A one-dimensional mixture of five Bose gases with contact repulsion

Spinless particles fill an infinite line, with ħ = 1, total density 1 and pair potentials λc δ(x − x′). We bound the ground-state energy per particle, E, at λ = 0.02, 0.2, 0.5 and 10.

Species | Density | Mass | c with A | c with B | c with C | c with D | c with E
A (boson) | 0.2 | 1 | 6 | 5 | 2 | 2 | 0
B (boson) | 0.2 | 0.5 | 5 | 6 | 4 | 2 | 3
C (boson) | 0.1 | 2 | 2 | 4 | 6 | 3 | 0
D (boson) | 0.2 | 1.25 | 2 | 2 | 3 | 5 | 3
E (boson) | 0.3 | 2 | 0 | 3 | 0 | 3 | 6

Bounds on E and e(γ) are rounded outwards (lower ones down, upper ones up). Gaps come from the printed numbers.

A Lieb–Liniger gas of density n, inverse mass μ and coupling g has the energy density μn³e(γ)/2, with γ = g/(μn). Here e rises from γ at weak coupling to π²/3, and is enclosed from its integral equation, at the unrounded γ. The lowest state of any symmetry is bosonic, so this is a lower bound for any set of species that share μ and g. Split H into such pieces, where the μ's of those that hold a species add to at most its 1/mass, and the g's of those that hold a pair to at most its λc. The pieces' energies add to a lower bound.

λ | Piece | n | μ | g | γ | e(γ) ≥ | Energy
0.02 | ABCD | 0.7 | 0.44 | 0.04 | 0.130 | 0.1110 | 0.008376
0.02 | AB | 0.4 | 0.25 | 0.02 | 0.200 | 0.1646 | 0.001317
0.02 | BE | 0.5 | 0.25 | 0.06 | 0.480 | 0.3536 | 0.005525
0.02 | DE | 0.5 | 0.25 | 0.06 | 0.480 | 0.3536 | 0.005525
0.02 | A | 0.2 | 0.31 | 0.06 | 0.968 | 0.6232 | 0.000773
0.02 | C | 0.1 | 0.06 | 0.08 | 13.3 | 2.501 | 0.000075
So E ≥ 0.02159. Unused coupling: AB 0.04, BC 0.04, CD 0.02.
0.2 | ABCD | 0.7 | 0.5 | 0.4 | 1.14 | 0.7071 | 0.06063
0.2 | AB | 0.4 | 0.488 | 0.42 | 2.15 | 1.101 | 0.01719
0.2 | BE | 0.5 | 0.2 | 0.376 | 3.76 | 1.533 | 0.01916
0.2 | DE | 0.5 | 0.3 | 0.6 | 4.00 | 1.584 | 0.02970
0.2 | A | 0.2 | 0.012 | 0.38 | 158 | 3.208 | 0.00015
0.2 | B | 0.2 | 0.812 | 0.004 | 0.0246 | 0.02302 | 0.00007
So E ≥ 0.1269. Unused coupling: AB 0.18, BC 0.4, BE 0.224, CC 0.8, CD 0.2, EE 0.224.
0.5 | ABCD | 0.7 | 0.5 | 1 | 2.86 | 1.313 | 0.1126
0.5 | AB | 0.4 | 0.5 | 1.1 | 5.50 | 1.847 | 0.0296
0.5 | BE | 0.5 | 0.2 | 0.8 | 8.00 | 2.146 | 0.0268
0.5 | DE | 0.5 | 0.3 | 1.5 | 10.0 | 2.310 | 0.0433
0.5 | B | 0.2 | 0.8 | 0.1 | 0.625 | 0.4402 | 0.0014
So E ≥ 0.213. Unused coupling: AA 0.9, AB 0.4, BC 1, BE 0.7, CC 2, CD 0.5, EE 0.7.
10 | ABCD | 0.7 | 0.32 | 7.8 | 34.8 | 2.943 | 0.1615
10 | ABC | 0.5 | 0.18 | 12.2 | 136 | 3.194 | 0.0359
10 | BDE | 0.7 | 0.48 | 12.2 | 36.3 | 2.956 | 0.2433
10 | AB | 0.4 | 0.5 | 22 | 110 | 3.173 | 0.0508
10 | BE | 0.5 | 0.016 | 1.1 | 138 | 3.196 | 0.0032
10 | B | 0.2 | 0.504 | 4.7 | 46.6 | 3.025 | 0.0061
10 | E | 0.3 | 0.004 | 46.7 | 38900 | 3.288 | 0.0002
So E ≥ 0.501. Unused coupling: AA 18, AB 8, AD 12.2, BC 20, BE 16.7, CC 40, CD 22.2, DD 30, DE 17.8.

From above, a group of species shares one Lieb–Liniger wavefunction, with μ averaged over its particles and g over its pairs. Groups that overlap are independent, and add the mean field λc n n′ for each two of their species. Separate domains divide the line; n is then the density inside one, and its energy is weighted by its share.

λ | Group | Domain (share) | n | μ | g | γ | e(γ) ≤ | Energy
0.02 | A | 1 (0.54) | 10/27 | 1 | 0.12 | 0.324 | 0.2525 | 0.003464
0.02 | C | 1 (0.54) | 5/27 | 0.5 | 0.12 | 1.30 | 0.7762 | 0.000665
0.02 | E | 1 (0.54) | 5/9 | 0.5 | 0.12 | 0.432 | 0.3235 | 0.007488
0.02 | B | 2 (0.46) | 10/23 | 2 | 0.12 | 0.138 | 0.1175 | 0.004442
0.02 | D | 2 (0.46) | 10/23 | 0.8 | 0.1 | 0.288 | 0.2275 | 0.003440
Mean field adds 0.004960, so E ≤ 0.02446.
0.2 | A | 1 (0.52) | 5/13 | 1 | 1.2 | 3.12 | 1.3833 | 0.02046
0.2 | C | 1 (0.52) | 5/26 | 0.5 | 1.2 | 12.5 | 2.4601 | 0.00227
0.2 | E | 1 (0.52) | 15/26 | 0.5 | 1.2 | 4.16 | 1.6170 | 0.04037
0.2 | B | 2 (0.48) | 5/12 | 2 | 1.2 | 1.44 | 0.83767 | 0.02909
0.2 | D | 2 (0.48) | 5/12 | 0.8 | 1 | 3.00 | 1.3522 | 0.01878
Mean field adds 0.04872, so E ≤ 0.1597.
0.5 | AC | 1 (0.51) | 10/17 | 5/6 | 19/9 | 4.31 | 1.646 | 0.0712
0.5 | E | 1 (0.51) | 10/17 | 0.5 | 3 | 10.2 | 2.325 | 0.0603
0.5 | B | 2 (0.49) | 20/49 | 2 | 3 | 3.68 | 1.516 | 0.0505
0.5 | D | 2 (0.49) | 20/49 | 0.8 | 2.5 | 7.66 | 2.113 | 0.0282
Mean field adds 0.0816, so E ≤ 0.292.
10 | AC | 1 (0.43) | 30/43 | 5/6 | 380/9 | 72.6 | 3.117 | 0.1896
10 | E | 1 (0.43) | 30/43 | 0.5 | 60 | 172 | 3.215 | 0.1174
10 | B | 2 (0.33) | 20/33 | 2 | 60 | 49.5 | 3.040 | 0.2233
10 | D | 3 (0.24) | 5/6 | 0.8 | 50 | 75.0 | 3.122 | 0.1734
So E ≤ 0.704.

Method | λ = 0.02 | λ = 0.2 | λ = 0.5 | λ = 10
E ≥, pieces of one species (0.05 s per λ) | 0.00892 | 0.0399 | 0.054 | 0.071
E ≥, pieces of up to two species (0.2 s) | 0.01834 | 0.0963 | 0.148 | 0.264
E ≥, pieces of up to three species (0.3 s) | 0.02092 | 0.1219 | 0.204 | 0.475
E ≥, pieces of up to four species (0.2 s) | 0.02159 | 0.1269 | 0.213 | 0.501
E ≥, pieces of up to five species (0.2 s) | 0.02159 | 0.1269 | 0.213 | 0.501
E ≤, all independent | 0.02693 | 0.2200 | 0.505 | 9.072
E ≤, one group | 0.02762 | 0.2160 | 0.434 | 1.400
E ≤, all apart | 0.04904 | 0.3363 | 0.606 | 1.345
E ≤, best grouping | 0.02446 | 0.1597 | 0.292 | 0.704
best gap/upper bound | 12% | 21% | 27% | 29%